Quantum Max Cut on a graph with 13 vertices and 24 edges

On 13 qubits, hᵢⱼ = (1 − SWAPᵢⱼ)/2 projects on a singlet. Bound the top eigenvalue λ of Σ hᵢⱼ over the 24 edges 1–2, 1–3, 1–13, 2–3, 2–5, 2–9, 3–4, 3–12, 4–5, 4–6, 5–6, 5–8, 6–7, 6–12, 7–8, 7–11, 8–9, 8–11, 9–10, 9–13, 10–11, 10–13, 11–12, 12–13.

Bounds are rounded outwards (lower ones down, upper ones up). Percentages come from the printed bounds, and the share of λ that the matching achieves is rounded down.

Any state's score bounds λ from below. A maximum cut, {1,4,5,7,9,10,12} | {2,3,6,8,11,13}, misses 2–3, 4–5, 8–11, 9–10, and scores 20/2 as a product state. Singlets on the matching 1–13, 3–12, 4–6, 5–8, 7–11, 9–10 leave 1/4 on the other edges, and score 6 + 18/4 = 10.5.

From above, a star of d edges has Σh ≤ (d+1)/2, so the positive parts of 2⟨h⟩ − 1 form a fractional matching. Its dual, yᵢ + yⱼ ≥ 1 with y = 1/2 on every vertex, gives λ ≤ (24 + 6.5)/2 = 15.25.

Squares of Hermitian operators are nonnegative, and expand by h² = h and {hᵢⱼ, hᵢₖ} = (hᵢⱼ + hᵢₖ − hⱼₖ)/2. Images are under the 4 symmetries generated by (1 4 7 10)(2 5 8 9)(3 6 11 13).
  (7 − 4(h₁,₂ + h₁,₁₃) − 3h₁,₃)² = 49 − 26(h₁,₂ + h₁,₁₃) − 21h₁,₃ − 6(h₂,₃ + h₃,₁₃) − 8h₂,₁₃, weight 6, 4 images
  (7 − 3(h₁,₂ + h₂,₅ + h₂,₉) − 2h₂,₃)² = 49 − 21(h₁,₂ + h₂,₅ + h₂,₉) − 15h₂,₃ − 3(h₁,₃ + h₃,₅ + h₃,₉) − 4.5(h₁,₅ + h₁,₉ + h₅,₉), weight 17, 4 images
  (8 − 3(h₁,₃ + h₃,₁₂) − 2h₂,₃ − 5h₃,₄)² = 64 − 24(h₁,₃ + h₃,₁₂) − 17h₂,₃ − 35h₃,₄ − 3(h₁,₂ + h₂,₁₂) − 7.5(h₁,₄ + h₄,₁₂) − 4.5h₁,₁₂ − 5h₂,₄, weight 16, 4 images
  (5 − 2(h₃,₁₂ + h₆,₁₂ + h₁₁,₁₂ + h₁₂,₁₃))² = 25 − 10(h₃,₁₂ + h₆,₁₂ + h₁₁,₁₂ + h₁₂,₁₃) − 2(h₃,₆ + h₃,₁₁ + h₃,₁₃ + h₆,₁₁ + h₆,₁₃ + h₁₁,₁₃), weight 33
  (3 − 2(h₁,₂ + h₁,₃ + h₂,₃))² = 9 − 6(h₁,₂ + h₁,₃ + h₂,₃), weight 26, 4 images
The weighted sum is ≥ 0, with constant 4×6×49 + 4×17×49 + 4×16×64 + 33×25 + 4×26×9 = 10365. Dropping non-edges, each coefficient of −h should reach 717:
  1–2, 4–5, 7–8, 9–10: 6×26 + 17×21 + 16×3 + 26×6 = 717
  1–3, 4–6, 7–11, 10–13: 6×21 + 17×3 + 16×24 + 26×6 = 717
  1–13, 3–4, 6–7, 10–11: 6×26 + 16×35 = 716, short by 1 each
  2–3, 5–6, 8–11, 9–13: 6×6 + 17×15 + 16×17 + 26×6 = 719
  2–5, 2–9, 5–8, 8–9: 2×17×21 = 714, short by 3 each
  3–12, 6–12, 11–12, 12–13: 16×24 + 33×10 = 714, short by 3 each
Since h ≤ 1, λ ≤ (10365 + 28)/717 < 14.4952.

Diagonalization certifies 13.1769 ≤ λ ≤ 13.1770. Measured from the lower end, the stars are 16% off and these squares 10%. At level k of a hierarchy, a semidefinite program finds the best sum of squares of degree-k polynomials in Paulis or swaps:
  Pauli level 1 (21 moments): λ ≤ 19.2329, 46% off
  swap level 1 (570 moments, 0.5 s): λ ≤ 13.5677, 3.0% off
  Pauli level 2 (570 moments, 2 s): λ ≤ 13.3626, 1.4% off

Uncertified ⟨h⟩ at swap level 1 (in brackets, the top eigenstate), for one edge of each symmetry class: 0.52 (0.39) on 1–2, 0.51 (0.52) on 1–3, 0.73 (0.73) on 1–13, 0.38 (0.38) on 2–3, 0.66 (0.69) on 2–5, 0.59 (0.58) on 3–12. The relaxation puts 24.226 on the 78 pairs within {1…13}, where a total spin ≥ 1/2 allows (13 − 1)(13 + 3)/8 = 24. That constraint alone gives 13.5094, closing 15% of the gap.

Total spin 13/2 scores 0. For each lower total spin S, the top eigenvalue, and its bound from swap level 1 with ⟨hS²⟩ = S(S+1)⟨h⟩ imposed:
  S = 11/2, irrep [12,1], dimension 13 − 1 = 12: x/2 ≈ 3.326, where x³ − 13x² + 52x − 65 = 0; bound 3.493
  S = 9/2, irrep [11,2], dimension 78 − 13 = 65: 6.450; bound 6.757
  S = 7/2, irrep [10,3], dimension 286 − 78 = 208: 8.803; bound 9.396
  S = 5/2, irrep [9,4], dimension 715 − 286 = 429: 10.789; bound 11.358
  S = 3/2, irrep [8,5], dimension 1287 − 715 = 572: 12.196; bound 12.737
  S = 1/2, irrep [7,6], dimension 1716 − 1287 = 429: 13.177; bound 13.510
Only S = 1/2 has a bound reaching λ.

By the printed squares alone, the matching achieves 10.5/14.4952 ≥ 72.4% of λ.